20 free fermions in a dodecomino

· · · A ·
· · B C ·
D E F G H
I J K · L

A to L are unit squares. Spinless fermions fill the lowest 20 levels λₙ of the continuum −∇² in their union, which has hard walls. Bound each level and the total energy. Which level is sin πx sin πy?

Bounds are rounded outwards (lower ones down, upper ones up). Gaps and percentages come from the printed bounds.

With area 12, the Li–Yau bound on the sum is 2π×20²/12 ≥ 209.4. Cutting the region into rectangles, and freeing each side that isn't entirely wall, lowers every level. A rectangle's levels are π² times the sum of (half-waves/length)² along x and y:

piece | size | hard on | levels/π²
AC | 1×2 | right, top | (1/2)² + (1/4)² = 5/16; (1/2)² + (3/4)² = 13/16; (1/2)² + (5/4)² = 29/16; too high: (3/2)² + (1/4)² = 37/16
BFK | 1×3 | bottom, top | 0 + (1/3)² = 1/9; 0 + (2/3)² = 4/9; 0 + 1 = 1; 1 + (1/3)² = 10/9; 1 + (2/3)² = 13/9; 0 + (4/3)² = 16/9; 1 + 1 = 2; too high: 0 + (5/3)² = 25/9
DEIJ | 2×2 | left, bottom, top | (1/4)² + (1/2)² = 5/16; (3/4)² + (1/2)² = 13/16; (1/4)² + 1 = 17/16; (3/4)² + 1 = 25/16; (5/4)² + (1/2)² = 29/16; too high: (1/4)² + (3/2)² = 37/16
G | 1×1 | bottom | 0 + (1/2)² = 1/4; 1 + (1/2)² = 5/4; 0 + (3/2)² = 9/4; too high: 1 + (3/2)² = 13/4
HL | 1×2 | right, bottom, top | (1/2)² + (1/2)² = 1/2; (1/2)² + 1 = 5/4; too high: (1/2)² + (3/2)² = 5/2

Hard partitions raise every level:

piece | size | levels/π²
ACG | 1×3 | 1 + (1/3)² = 10/9; 1 + (2/3)² = 13/9; 1 + 1 = 2; 1 + (4/3)² = 25/9; too high: 1 + (5/3)² = 34/9
B | 1×1 | 1 + 1 = 2; too high: 1 + 2² = 5
DEFIJK | 3×2 | (1/3)² + (1/2)² = 13/36; (2/3)² + (1/2)² = 25/36; (1/3)² + 1 = 10/9; 1 + (1/2)² = 5/4; (2/3)² + 1 = 13/9; 1 + 1 = 2; (4/3)² + (1/2)² = 73/36; (1/3)² + (3/2)² = 85/36; (2/3)² + (3/2)² = 97/36; (4/3)² + 1 = 25/9; (5/3)² + (1/2)² = 109/36; 1 + (3/2)² = 13/4; too high: (5/3)² + 1 = 34/9
HL | 1×2 | 1 + (1/2)² = 5/4; 1 + 1 = 2; 1 + (3/2)² = 13/4; too high: 2² + (1/2)² = 17/4

Crouzeix–Raviart levels μₙ on triangles of diameter at most h give 1/λₙ ≤ 1/μₙ + (0.1893h)² (Liu). This proves λ₂₂ ≥ 30.7, which lets the Lehmann–Goerisch method turn 21 piecewise polynomial Ritz functions into lower bounds. Level by level, there are four lower bounds and two upper ones:

n | ≥ cut | ≥ enclosing 5×4 box | ≥ Liu | ≥ Lehmann | ≤ Ritz | ≤ partitioned
1 | 1.09 | 1.01 | 3.12 | 3.13981 | 3.13982 | 3.57
2 | 2.46 | 2.19 | 4.38 | 4.40974 | 4.40976 | 6.86
3 | 3.08 | 2.86 | 6.74 | 6.77295 | 6.77296 | 10.97
4 | 3.08 | 4.04 | 8.96 | 9.06707 | 9.06712 | 10.97
5 | 4.38 | 4.16 | 9.78 | 9.85543 | 9.85546 | 12.34
6 | 4.93 | 5.94 | 11.05 | 11.12740 | 11.12743 | 12.34
7 | 8.01 | 6.02 | 12.02 | 12.10935 | 12.10938 | 14.26
8 | 8.01 | 6.93 | 12.48 | 12.56314 | 12.56316 | 14.26
9 | 9.86 | 7.13 | 14.06 | 14.14817 | 14.14819 | 19.74
10 | 10.48 | 8.78 | 16.33 | 16.46497 | 16.46501 | 19.74
11 | 10.96 | 9.10 | 16.73 | 16.84404 | 16.84406 | 19.74
12 | 12.33 | 10.26 | 19.28 | 19.48200 | 19.48207 | 19.74
13 | 12.33 | 10.48 | 19.60 | 19.73920 | 19.73921 | 20.02
14 | 14.25 | 11.44 | 21.46 | 21.68994 | 21.69002 | 23.31
15 | 15.42 | 11.86 | 21.82 | 22.07362 | 22.07373 | 26.60
16 | 17.54 | 12.33 | 23.45 | 23.73367 | 23.73382 | 27.42
17 | 17.88 | 13.42 | 24.74 | 24.99847 | 24.99874 | 27.42
18 | 17.88 | 14.82 | 27.00 | 27.31622 | 27.31709 | 29.89
19 | 19.73 | 15.42 | 27.59 | 27.93603 | 27.93673 | 32.08
20 | 22.20 | 15.81 | 28.76 | 29.08758 | 29.09010 | 32.08

Below, bracketing sums the cut and partitioned columns, and the finer Liu row and the last row sum theirs. The other rows are separate runs. Rows with a polynomial degree use Lehmann–Goerisch and Ritz, on meshes that are plain or graded towards the re-entrant corners. Liu's totals are compared with the last upper bound.

method | size | total ≥ | total ≤ | gap/upper | time
bracketing | 5 and 4 pieces | 215 | 384 | 44% | –
Liu, h = 0.35 | 536 edges | 291.9 | – | 12% | 80 ms
Liu, h = 0.088 | 9056 edges | 329.3 | – | 0.98% | 1.5 s
degree 2 | 153 functions | no bound, as Ritz value 21 is 31.38 | 347.9 | – | 10 ms
degree 3 | 373 functions | 325.1 | 333.7 | 2.6% | 50 ms
degree 3, graded | 883 functions | 329.0 | 333.0 | 1.2% | 60 ms
degree 5, graded | 4001 functions | 332.5588 | 332.5639 | 0.0015% | 0.4 s

The function sin πx sin πy vanishes on every grid line, so 2π² = 19.739… is an exact level. Only the enclosure of λ₁₃ contains it, so it is that level, and simple. It has 12 nodal domains, where Courant's theorem allows 13.